Raising a lower bound with dressed operators: two C–H σ bonds and one lone pair of the methyl anion with the three bonds at C in one plane

The methyl anion (CH₃⁻, SMILES [CH3-]), with the three bonds at C in one plane. Bond lengths in Å: C–H3, C–H4 1.15. We keep 6 electrons in 5 localized RHF/6-31G orbitals, and freeze the other 4. Filled in the mean field: 1 = σ(C–H3), 2 = σ(C–H4), 3 = p(C). Empty: 4 = σ*(C–H3), 5 = σ*(C–H4).

Let a_p and b_p remove an up and a down electron from orbital p, and E_pq = a_p†a_q + b_p†b_q. Then H = Σ h_pq E_pq + ½ Σ (pq|rs) (E_pq E_rs − δ_qr E_ps) is defined by these rounded integrals, with h_pq = h_qp and (pq|rs) = (qp|rs) = (rs|pq). Any others are set to zero. That can drop small repulsion integrals. With that and the rounding, this H is only a model of the active space. Energies are in millihartree.
h11 = −2491, h22 = −2490, h33 = −2106, h44 = −1786, h55 = −1786, h12 = −157, h14 = −319, h15 = −40, h24 = −40, h25 = −319, h45 = −31
(11|11) = 641, (11|22) = 358, (11|33) = 432, (11|44) = 612, (11|55) = 389, (22|22) = 641, (22|33) = 432, (22|44) = 389, (22|55) = 612, (33|33) = 504, (33|44) = 448, (33|55) = 448, (44|44) = 630, (44|55) = 424, (55|55) = 630
(12|12) = 12, (13|13) = 38, (14|14) = 153, (15|15) = 21, (23|23) = 38, (24|24) = 21, (25|25) = 153, (34|34) = 25, (35|35) = 25, (45|45) = 24
(11|12) = 15, (11|14) = −7, (11|15) = −10, (11|24) = 35, (11|25) = 87, (11|45) = 3, (22|12) = 15, (22|14) = 87, (22|15) = 35, (22|24) = −10, (22|25) = −7, (22|45) = 3, (33|12) = 19, (33|14) = 95, (33|15) = 4, (33|24) = 4, (33|25) = 95, (33|45) = −12, (44|12) = 13, (44|14) = 5, (44|15) = −9, (44|24) = 27, (44|25) = 102, (44|45) = −5, (55|12) = 13, (55|14) = 102, (55|15) = 27, (55|24) = −9, (55|25) = 5, (55|45) = −5
(12|14) = 15, (12|15) = 12, (12|24) = 12, (12|25) = 15, (12|45) = 11, (13|23) = 20, (13|34) = 26, (13|35) = 13, (14|15) = 8, (14|24) = −6, (14|25) = 37, (14|45) = −11, (15|24) = 10, (15|25) = −6, (15|45) = 18, (23|34) = 13, (23|35) = 26, (24|25) = 8, (24|45) = 18, (25|45) = −11, (34|35) = 9

E₀ is the lowest energy of this finite-basis H for 6 electrons with total spin 0. ⟨H⟩ is linear in the moments γ_pq = ⟨E_pq⟩ and Γ(pq|rs) = ⟨E_pq E_rs⟩ − δ_qr γ_ps, the spin-free one- and two-electron reduced density matrices (RDMs). As H is real, we can take the state to be real, with γ_pq = γ_qp and Γ(pq|rs) = Γ(rs|pq) = Γ(qp|sr). Minimizing ⟨H⟩ over all values of the moments that meet a chosen set of necessary conditions is a semidefinite program, and gives a lower bound (the variational 2-RDM method, or bootstrap).

Our operators are the excitations E_pq, the triplet excitations M_pq = √6 b_p†a_q, the singlet pairs S_pq = b_q a_p + b_p a_q, the triplet pairs T_pq = √6 a_q a_p, the hole pairs S† and T†, and c_p = √2 a_p and c†. The square roots only clear fractions. Averaging a state over all directions of its spin leaves γ and Γ unchanged, so we always do so, for trial states too. Then γ and Γ determine the averages of our operators' products. Normal ordering gives
⟨S_pq†S_rs⟩ = Γ(pr|qs) + Γ(ps|qr)
For holes, add 2δ_pq w_rs + 2δ_rs w_pq − δ_ps w_rq − δ_rq w_ps to each Γ(pq|rs), where w = δ − γ.

The N-representability conditions that we impose are:
- Sum rules, two for the number of electrons and one for the total spin: Σ γ_pp = 6, Σ_r Γ(pq|rr) = 5γ_pq and Σ_r Γ(pr|rq) = −γ_pq.
- Box bounds: 0 ≤ γ_pp ≤ 2, 0 ≤ Γ(pp|qq) ≤ 4, and any other γ is within ±1 and Γ within ±2.
- ⟨A†A⟩ ≥ 0 for each single operator A above.
- The square O†O has ⟨O†O⟩ ≥ 0 for every real combination O of the operators in a chosen basis, so that their moment matrix ⟨A†B⟩ is positive semidefinite. It has a block for each type of operator, and the constant 1 counts as type E. Complete blocks give the P (S, T), Q (S†, T†) and G (E, M) conditions.

This H is small enough to diagonalize, so we do that first. To make a trial state, we take the main kets of the exact lowest state, and optimize and round their amplitudes. This trial state, which we don't normalize, gives an upper bound. In its kets, pq creates the singlet pair a_p†b_q† + a_q†b_p†, and pp creates a_p†b_p†.
ψ = 500|11 22 33⟩ − 48|11 33 55⟩ − 47|22 33 44⟩ − 9|11 22 44⟩ − 9|11 22 55⟩ − 8|14 25 33⟩ − 5|11 22 45⟩ + 5|33 44 55⟩ − 4|11 33 44⟩ − 4|11 33 45⟩ − 4|12 33 44⟩ − 4|12 33 55⟩ − 4|15 24 33⟩ − 4|22 33 45⟩ − 4|22 33 55⟩
Its energy is U ≈ −7708.878, and its correlation energy, counted from its first ket, is 33. The orbitals hold 1.98, 1.98, 2.00, 0.02 and 0.02 electrons. By the gap we mean U minus the lower bound, and by a gain or loss a rise or fall of the lower bound. We also solve with complete blocks beforehand, and use that bound and E₀ to judge our progress and decide when to stop.

We start with these operators in the basis:
Complete blocks: E, M, T, T†
The bound is then −7717.85.

The solver's cost grows with the size of the moment matrix, so here we add dressed operators: fixed combinations of up to 4 terms, each of which takes only one row. To find candidates, we take the matrix that each block would have if it were complete, as 1 − θ times its value at the minimizer plus θ times its value in ψ. We search it for small submatrices with a negative eigenvalue, and round the lowest eigenvectors of the most promising. There are three ways to use each: imposing only its own square, adding it to the basis as one operator, so that it can mix with the others in its block, and adding each of its terms separately. Each way includes the one before. At each step we try each candidate as one operator, and keep the one that gains most. Afterwards we compare the three ways for the winner and a random sample of the others. Choices are made before rounding, and ties or very near ties are broken arbitrarily. Gains, losses and computed bounds follow from the rounded gaps, so a very small gain or loss shows as zero. Moments, matrix entries, weights and other diagnostics are each rounded from unrounded values, so they can disagree in the last digits, or show as zero when small. Numbers are computed in floating point unless they are called proved. Proved bounds are rounded outwards, and the windows between them come from the printed numbers, as do percentages. By the minimizer we mean the optimal moments, taken near their analytic centre if they aren't unique.

The dual solution is a certificate: it writes ⟨H⟩ as the bound plus nonnegative terms, such as weighted squares. A term's slack is its value in ψ, so the slacks add up to the gap and show where the bound, or ψ, falls short. In a tight certificate, an operator's square can therefore have a large weight only if the operator nearly annihilates ψ. A certificate's split into squares isn't unique, so squares that we quote in different places can come from different splits. If a square averages to −v at the minimizer, forcing it up to zero should raise the bound by about kv²/2, where k is its stiffness. A new operator often gains more than that, since it allows other squares too. One extra solve gives the stiffness of every square: 1/k = gᵀ(∇²Φ)⁻¹g, where g is the gradient of that average with respect to the independent moments, and Φ = −μ Σ log det is the interior-point solver's barrier, summed over the blocks and scalar inequalities, at the central path's point with μ = gap/200.

Step 1. The gap is 8.97. We try 6 candidates, and show 5.
The off-diagonal moments that lower the minimizer's energy most, relative to ψ, are Γ(14|14) = −0.213 (−0.186 in ψ; coefficient 153 in ⟨H⟩, counting every term with this moment), Γ(15|15) = −0.19 (−0.02 in ψ; coefficient 21 in ⟨H⟩) and Γ(24|24) = −0.19 (−0.02 in ψ; coefficient 21 in ⟨H⟩).
The minimizer has Γ(15|15) = −0.19 (−0.02 in ψ; coefficient 21 in ⟨H⟩) and Γ(24|24) = −0.19 (−0.02 in ψ; coefficient 21 in ⟨H⟩). For A = S11†, B = S22†, C = S44† and D = S55†,
⟨A†A⟩ = 4 − 4γ11 + 2Γ(11|11) = 0.04
⟨A†B⟩ = 2Γ(12|12) = 0.009, ⟨B†B⟩ = 4 − 4γ22 + 2Γ(22|22) = 0.04
⟨A†C⟩ = 2Γ(14|14) = −0.43, ⟨B†C⟩ = 2Γ(24|24) = −0.39, ⟨C†C⟩ = 4 − 4γ44 + 2Γ(44|44) = 3.94
⟨A†D⟩ = 2Γ(15|15) = −0.39, ⟨B†D⟩ = 2Γ(25|25) = −0.43, ⟨C†D⟩ = 2Γ(45|45) = 0.01, ⟨D†D⟩ = 4 − 4γ55 + 2Γ(55|55) = 3.94
So O = A + B + 0.2C + 0.2D has ⟨O†O⟩ = −0.24, against 0.077 in ψ.
θ | O | ⟨O†O⟩ | in ψ | k | kv²/2 | gain from its square | as one operator | as separate terms
0.7 | S44 + S55 + 0.13 S11 + 0.1 S22 | −0.14 | 0.010 | 290 | 2.8 | 3.10 | 3.10 | 3.36
0 | S11† + S22† + 0.2 S44† + 0.2 S55† | −0.24 | 0.077 | 120 | 3.5 | 3.03 | 3.03 | 4.31
0.7 | S11† + S22† + 0.1 S44† + 0.1 S55† | −0.15 | 0.002 | 220 | 2.5 | 3.24 | 3.24 | 4.31
0 | S11† + 0.9 S33† + 0.2 S44† | −0.084 | 0.037 | 430 | 1.5 | 1.19 | 1.19 | 1.65
0 | S22† + 0.9 S33† + 0.2 S55† | −0.084 | 0.035 | 430 | 1.5 | 1.19 | 1.19 | 1.65
We keep S11† + S22† + 0.1 S44† + 0.1 S55†. To see why S22† and S55† go together, note that S22†|11 33 55⟩ = S55†|11 22 33⟩. These kets have amplitudes −48 and 500 in ψ, so they cancel in S22† + 0.096 S55†. Its square averages to 0.00078 in ψ, against 0.037 for S22† alone.

Step 2. The gap is 5.73. We try 6 candidates, and show 5.
Terms with most slack, taking at most one from each block: the square of E44 − E55 + 0.91 E11 − 0.91 E22 + … with weight 59 has 0.8; the square of M35 − 0.99 M34 + 0.11 M32 − 0.11 M31 + … with weight 16 has 0.6; the square of T14† − T25† + 0.11 T15† − 0.11 T24† + … with weight 55 has 0.27.
Off the diagonal, the energy is lowered most by Γ(14|14) = −0.208 (−0.186 in ψ; coefficient 153 in ⟨H⟩), Γ(25|25) = −0.208 (−0.190 in ψ; coefficient 153 in ⟨H⟩), Γ(34|34) = −0.13 (−0.04 in ψ; coefficient 25 in ⟨H⟩) and Γ(35|35) = −0.13 (−0.04 in ψ; coefficient 25 in ⟨H⟩).
The minimizer has Γ(35|35) = −0.13 (−0.04 in ψ; coefficient 25 in ⟨H⟩) and Γ(23|23) = −0.008 (0.004 in ψ; coefficient 38 in ⟨H⟩). For A = S22†, B = S33†, C = S55† and D = S44†,
⟨A†A⟩ = 4 − 4γ22 + 2Γ(22|22) = 0.04
⟨A†B⟩ = 2Γ(23|23) = −0.016, ⟨B†B⟩ = 4 − 4γ33 + 2Γ(33|33) = 0.02
⟨A†C⟩ = 2Γ(25|25) = −0.42, ⟨B†C⟩ = 2Γ(35|35) = −0.25, ⟨C†C⟩ = 4 − 4γ55 + 2Γ(55|55) = 3.94
⟨A†D⟩ = 2Γ(24|24) = −0.18, ⟨B†D⟩ = 2Γ(34|34) = −0.25, ⟨C†D⟩ = 2Γ(45|45) = −0.02, ⟨D†D⟩ = 4 − 4γ44 + 2Γ(44|44) = 3.94
So O = A + B + 0.2C + 0.1D has ⟨O†O⟩ = −0.13, against 0.054 in ψ.
θ | O | ⟨O†O⟩ | in ψ | k | kv²/2 | gain from its square | as one operator | as separate terms
0 | S22† + S33† + 0.2 S55† + 0.1 S44† | −0.13 | 0.054 | 230 | 1.9 | 1.51 | 2.65 | 3.28
0 | S22† + S33† + 0.2 S55† | −0.085 | 0.035 | 370 | 1.3 | 1.00 | 2.21 | 2.59
0.7 | S22† + S33† + 0.1 S55† + 0.05 S44† | −0.10 | 0.006 | 560 | 2.8 | 1.71 | 2.40 | 3.28
0.7 | S22† + 0.9 S33† + 0.1 S55† | −0.064 | 0.0052 | 780 | 1.6 | 0.96 | 1.81 | 2.59
0 | S11† + S33† + 0.2 S44† | −0.085 | 0.036 | 370 | 1.3 | 1.00 | 2.21 | 2.59
We keep S22† + S33† + 0.2 S55† + 0.1 S44†. Since S33† puts an electron into the nearly full p(C), it nearly annihilates ψ, and its square averages to only 0.0033 there.

Step 3. The gap is 3.08. We try 5 candidates, and show 4.
Off the diagonal, the energy is lowered most by Γ(14|14) = −0.196 (−0.186 in ψ; coefficient 153 in ⟨H⟩), Γ(15|15) = −0.07 (−0.02 in ψ; coefficient 21 in ⟨H⟩) and Γ(34|34) = −0.08 (−0.04 in ψ; coefficient 25 in ⟨H⟩).
The minimizer has Γ(45|45) = −0.011 (0.004 in ψ; coefficient 24 in ⟨H⟩), Γ(15|15) = −0.07 (−0.02 in ψ; coefficient 21 in ⟨H⟩), Γ(11|11) = 1.98, Γ(12|12) = 0.01, Γ(14|14) = −0.20, Γ(22|22) = 1.98, Γ(24|24) = −0.02, Γ(25|25) = −0.19, Γ(44|44) = 0.021 and Γ(55|55) = 0.020. For O = S44 + S55 + 0.1 S11 + 0.1 S22,
⟨O†O⟩ = 2Γ(44|44) + 2Γ(55|55) + 0.02Γ(11|11) + 0.02Γ(22|22) + 4Γ(45|45) + 0.4Γ(14|14) + 0.4Γ(24|24) + 0.4Γ(15|15) + 0.4Γ(25|25) + 0.04Γ(12|12) = 0.161 (diagonal) − 0.236 (cross terms) = −0.075, against 0.0073 in ψ.
θ | O | ⟨O†O⟩ | in ψ | k | kv²/2 | gain from its square | as one operator | as separate terms
0 | S44 + S55 + 0.1 S11 + 0.1 S22 | −0.075 | 0.0073 | 220 | 0.62 | 0.48 | 0.48 | 0.51
0 | S11† + 0.8 S33† − 0.5 S22† + 0.1 S44† | −0.043 | 0.0039 | 250 | 0.23 | 0.39 | 0.39 | 0.63
0 | S11† − 0.5 S22† + 0.1 S44† | −0.016 | 0.0069 | 1700 | 0.22 | 0.27 | 0.31 | 0.63
0.7 | S11† + 0.8 S33† − 0.4 S22† + 0.1 S44† | −0.039 | 0.0025 | 270 | 0.21 | 0.37 | 0.37 | 0.63
We keep S44 + S55 + 0.1 S11 + 0.1 S22. Note that S55|11 33 55⟩ = S22|11 22 33⟩. These kets have amplitudes −48 and 500 in ψ, so they cancel in S55 + 0.096 S22. Its square averages to 0.0021 in ψ, against 0.039 for S55 alone.

Step 4. The gap is 2.602. We try 7 candidates, and show 5.
Slack in each block or other part of the certificate, leaving out any that rounds to zero: E 1.07, M 0.55, S 0.09, S† 0.67, T† 0.22.
Terms with most slack: the square of S22† + 0.54 S33† + 0.46 S11† + 0.15 S55† + … with weight 40 has 0.7; the square of E44 + E11 − 0.79 E55 − 0.78 E22 + … with weight 74 has 0.40.
The minimizer has Γ(24|54) = −0.0044 (0.000 in ψ; coefficient 36 in ⟨H⟩), Γ(11|11) = 1.98, Γ(12|15) = −0.002, Γ(14|14) = −0.194, Γ(22|55) = 0.0050, Γ(25|52) = −0.0016 and Γ(44|44) = 0.0215. For O = S25 + 0.9 S44 + 0.1 S11,
⟨O†O⟩ = [Γ(22|55) + Γ(25|52)] + 1.62Γ(44|44) + 0.02Γ(11|11) + 3.6Γ(24|54) + 0.4Γ(12|15) + 0.36Γ(14|14) = 0.0034 + 0.0348 + 0.0396 − 0.0158 − 0.0008 − 0.0698 = −0.0086, against 0.0049 in ψ.
θ | O | ⟨O†O⟩ | in ψ | k | kv²/2 | gain from its square | as one operator | as separate terms
0 | S25 + 0.9 S44 + 0.1 S11 | −0.0086 | 0.0049 | 630 | 0.023 | 0.020 | 0.061 | 0.090
0.7 | S44 + 0.7 S25 + 0.1 S11 + 0.02 S33 | −0.011 | 0.0022 | 1000 | 0.061 | 0.054 | 0.140 | 0.457
0 | S11† + 0.8 S33† − 0.5 S22† + 0.1 S44† | −0.050 | 0.0039 | 240 | 0.30 | 0.427 | 0.449 | 0.730
0 | S11† − 0.5 S22† + 0.1 S44† | −0.019 | 0.0069 | 1400 | 0.25 | 0.225 | 0.258 | 0.730
0 | S11† + 0.9 S33† + 0.1 S44† | −0.027 | 0.0050 | 290 | 0.11 | 0.174 | 0.528 | 0.730
We keep S11† + 0.9 S33† + 0.1 S44†. Note that S11†|22 33 44⟩ = S44†|11 22 33⟩. These kets have amplitudes −47 and 500 in ψ, so they cancel in S11† + 0.094 S44†. Its square averages to 0.00077 in ψ, against 0.036 for S11† alone.

Step 5. The gap is 2.074. We try 9 candidates, and show 4.
The minimizer has Γ(24|54) = −0.005 (0.000 in ψ; coefficient 36 in ⟨H⟩). For A = S25, B = S44, C = S14 and D = S11,
⟨A†A⟩ = Γ(22|55) + Γ(25|52) = 0.003
⟨A†B⟩ = 2Γ(24|54) = −0.0103, ⟨B†B⟩ = 2Γ(44|44) = 0.043
⟨A†C⟩ = Γ(12|45) + Γ(15|42) = −0.006, ⟨B†C⟩ = 2Γ(14|44) = 0.000, ⟨C†C⟩ = Γ(11|44) + Γ(14|41) = 0.003
⟨A†D⟩ = 2Γ(12|15) = −0.004, ⟨B†D⟩ = 2Γ(14|14) = −0.393, ⟨C†D⟩ = 2Γ(11|14) = 0.00, ⟨D†D⟩ = 2Γ(11|11) = 3.96
So O = A + 0.8B + 0.5C + 0.1D has ⟨O†O⟩ = −0.015, against 0.0062 in ψ.
θ | O | ⟨O†O⟩ | in ψ | k | kv²/2 | gain from its square | as one operator | as separate terms
0 | S44 + 0.9 S25 + 0.1 S11 + 0.03 S33 | −0.016 | 0.0035 | 690 | 0.088 | 0.071 | 0.185 | 0.341
0 | S25 + 0.8 S44 + 0.5 S14 + 0.1 S11 | −0.015 | 0.0062 | 890 | 0.10 | 0.069 | 0.159 | 0.227
0.7 | S11† − S22† − 0.1 S55† + 0.08 S44† | −0.013 | 0.0008 | 950 | 0.080 | 0.137 | 0.185 | 0.202
0 | S11† − 0.3 S22† + 0.1 S44† | −0.0059 | 0.0023 | 4400 | 0.077 | 0.079 | 0.195 | 0.202
We keep S11† − 0.3 S22† + 0.1 S44†. Since S22† puts an electron into the nearly full σ(C–H4), it nearly annihilates ψ, and its square averages to only 0.037 there.

Step 6. The gap is 1.879. We try 8 candidates, and show 6.
Terms with most slack: the square of S22† + 0.99 S33† + 0.98 S11† + 0.15 S44† + … with weight 32 has 0.35; the square of E44 + 0.99 E11 − 0.98 E55 − 0.97 E22 + … with weight 53 has 0.34; the square of M22 − 0.91 M11 − 0.61 M14 + 0.61 M55 + … with weight 16 has 0.13.
The minimizer has Γ(15|45) = −0.005 (0.000 in ψ; coefficient 36 in ⟨H⟩). For A = S55, B = S14, C = S22 and D = S33,
⟨A†A⟩ = 2Γ(55|55) = 0.041
⟨A†B⟩ = 2Γ(15|45) = −0.0108, ⟨B†B⟩ = Γ(11|44) + Γ(14|41) = 0.003
⟨A†C⟩ = 2Γ(25|25) = −0.391, ⟨B†C⟩ = 2Γ(12|42) = −0.002, ⟨C†C⟩ = 2Γ(22|22) = 3.96
⟨A†D⟩ = 2Γ(35|35) = −0.13, ⟨B†D⟩ = 2Γ(13|43) = 0.00, ⟨C†D⟩ = 2Γ(23|23) = 0.01, ⟨D†D⟩ = 2Γ(33|33) = 3.99
So O = A + 0.8B + 0.1C + 0.03D has ⟨O†O⟩ = −0.017, against 0.0030 in ψ.
θ | O | ⟨O†O⟩ | in ψ | k | kv²/2 | gain from its square | as one operator | as separate terms
0 | S25 + S44 + 0.1 S11 | −0.016 | 0.0045 | 470 | 0.060 | 0.051 | 0.072 | 0.091
0 | S55 + 0.8 S14 + 0.1 S22 + 0.03 S33 | −0.017 | 0.0030 | 710 | 0.10 | 0.078 | 0.161 | 0.311
0.7 | S55 + 0.7 S14 + 0.1 S22 + 0.02 S33 | −0.015 | 0.0021 | 910 | 0.10 | 0.076 | 0.134 | 0.311
0 | S14 + S55 + 0.1 S22 | −0.016 | 0.0045 | 470 | 0.060 | 0.051 | 0.072 | 0.091
0 | S25† + 0.8 S11† + 0.7 S14† + 0.1 S44† | −0.0059 | 0.0045 | 610 | 0.011 | 0.010 | 0.037 | 0.092
0.7 | S11† + 0.5 S25† − 0.5 S33† + 0.09 S44† | −0.0028 | 0.00057 | 1400 | 0.005 | 0.006 | 0.015 | 0.026
We keep S55 + 0.8 S14 + 0.1 S22 + 0.03 S33.

Step 7. The gap is 1.718. We try 8 candidates, and show 5.
The minimizer has Γ(15|42) = −0.0029 (−0.0003 in ψ; coefficient 20 in ⟨H⟩) and Γ(12|45) = −0.0025 (−0.0003 in ψ; coefficient 22 in ⟨H⟩). For A = S14† and B = S25†,
⟨A†A⟩ = 2 − γ11 − γ44 + Γ(11|44) + Γ(14|41) = 0.001
⟨A†B⟩ = Γ(12|45) + Γ(15|42) = −0.0054, ⟨B†B⟩ = 2 − γ22 − γ55 + Γ(22|55) + Γ(25|52) = 0.001
So O = A + B has ⟨O†O⟩ = −0.0088, against 0.0020 in ψ.
θ | O | ⟨O†O⟩ | in ψ | k | kv²/2 | gain from its square | as one operator | as separate terms
0.7 | S44 + 0.7 S25 + 0.1 S11 + 0.02 S33 | −0.010 | 0.0022 | 860 | 0.043 | 0.040 | 0.169 | 0.234
0 | S25 + S44 + 0.1 S11 | −0.011 | 0.0045 | 440 | 0.027 | 0.022 | 0.106 | 0.134
0 | S44 + 0.8 S25 + 0.1 S11 + 0.03 S33 | −0.012 | 0.0031 | 670 | 0.048 | 0.040 | 0.181 | 0.234
0 | S14† + S25† | −0.0088 | 0.0020 | 800 | 0.031 | 0.014 | 0.163 | 0.163
0.7 | S11† + 0.9 S25† + 0.1 S44† | −0.011 | 0.0021 | 500 | 0.030 | 0.026 | 0.041 | 0.052
We keep S44 + 0.8 S25 + 0.1 S11 + 0.03 S33. Note that S44|22 33 44⟩ = S11|11 22 33⟩. These kets have amplitudes −47 and 500 in ψ, so they cancel in S44 + 0.094 S11. Its square averages to 0.0021 in ψ, against 0.037 for S44 alone.

Step 8. The gap is 1.537. We try 8 candidates, and show 5.
Slack by part: E 0.68, M 0.39, S 0.06, S† 0.25, T† 0.16.
The minimizer has Γ(15|42) = −0.0021 (−0.0003 in ψ; coefficient 20 in ⟨H⟩) and Γ(12|45) = −0.0018 (−0.0003 in ψ; coefficient 22 in ⟨H⟩). For A = S14† and B = S25†,
⟨A†A⟩ = 2 − γ11 − γ44 + Γ(11|44) + Γ(14|41) = 0.0013
⟨A†B⟩ = Γ(12|45) + Γ(15|42) = −0.0039, ⟨B†B⟩ = 2 − γ22 − γ55 + Γ(22|55) + Γ(25|52) = 0.0013
So O = A + B has ⟨O†O⟩ = −0.0052, against 0.0020 in ψ.
θ | O | ⟨O†O⟩ | in ψ | k | kv²/2 | gain from its square | as one operator | as separate terms
0 | S14† + S25† | −0.0052 | 0.0020 | 910 | 0.012 | 0.008 | 0.157 | 0.158
0.7 | S11† + 0.9 S25† + 0.1 S44† | −0.012 | 0.0021 | 760 | 0.055 | 0.051 | 0.073 | 0.080
0 | S25† + 0.9 S11† + 0.5 S14† + 0.1 S44† | −0.016 | 0.0029 | 730 | 0.093 | 0.070 | 0.127 | 0.166
0.7 | S11† + S25† + 0.5 S14† + 0.1 S44† | −0.018 | 0.0023 | 600 | 0.10 | 0.073 | 0.132 | 0.166
0 | S14† + S22† + 0.1 S55† | −0.014 | 0.0023 | 620 | 0.061 | 0.052 | 0.075 | 0.080
We keep S14† + S25†.

With 8 dressed operators, the bound is −7710.258 and the gap is 1.380. We stop here, because the gap meets our target of 1.425. We did try 7 more candidates, which would have gained up to 0.119, but we leave them out. The operators' squares alone would leave a gap of 2.554, and their separate terms (14 operators) would leave 1.324.
For comparison, a greedy search with up to 8 plain operators picks these, with the gap after each: S11†, S22†, S44† and S55† → 4.66; S33† → 2.445; S45† → 2.284; S12† → 2.221. It takes one more step, to a gap of 2.194 with 8 operators added in all, but we undo it because it gains less per operator than this search's threshold for a last step, about 1.4% of the gap. For the dressed operators the threshold was 0.5%, so the comparison isn't on equal terms.

Completing every block, which gives all of P, Q and G, would leave a gap of 1.046. Adding the T1 and T2 conditions as well, ⟨O†O + OO†⟩ ≥ 0 for every cubic O, would leave 0.120.

The sum-of-squares certificate for the conditions that we chose, rounded to rational numbers and verified in exact arithmetic, proves E₀ ≥ −7710.258. These are some of its main squares:
weight | operator | slack
412 | E14 + 0.14 E25 + 0.1 E41 + 0.24 + … | 0.09
404 | E25 − 0.1 E55 + 0.1 E52 + 0.21 + … | 0.07
73 | M25 + 0.53 M22 + 0.49 M55 + 0.27 M14 + … | 0.06
70 | E11 + E44 − 0.94 E55 − 0.94 E22 + … | 0.35
66 | M14 + 0.54 M11 + 0.52 M44 − 0.1 M55 + … | 0.09
47 | E15 + 0.95 E24 + 0.33 E22 − 0.66 + … | 0.04
Note that E14|22 33 44⟩ = E41|11 22 33⟩. These kets have amplitudes −47 and 500 in ψ, so they cancel in E14 + 0.094 E41. Its square averages to 0.0014 in ψ, against 0.019 for E14 alone.

With the trial state, we have proved −7710.258 ≤ E₀ ≤ −7708.877, a window of 1.381, or 4.2% of ψ's correlation energy. Our earlier diagonalization gave E₀ ≈ −7708.997, so the lower bound is off by 1.261 and the upper by 0.120.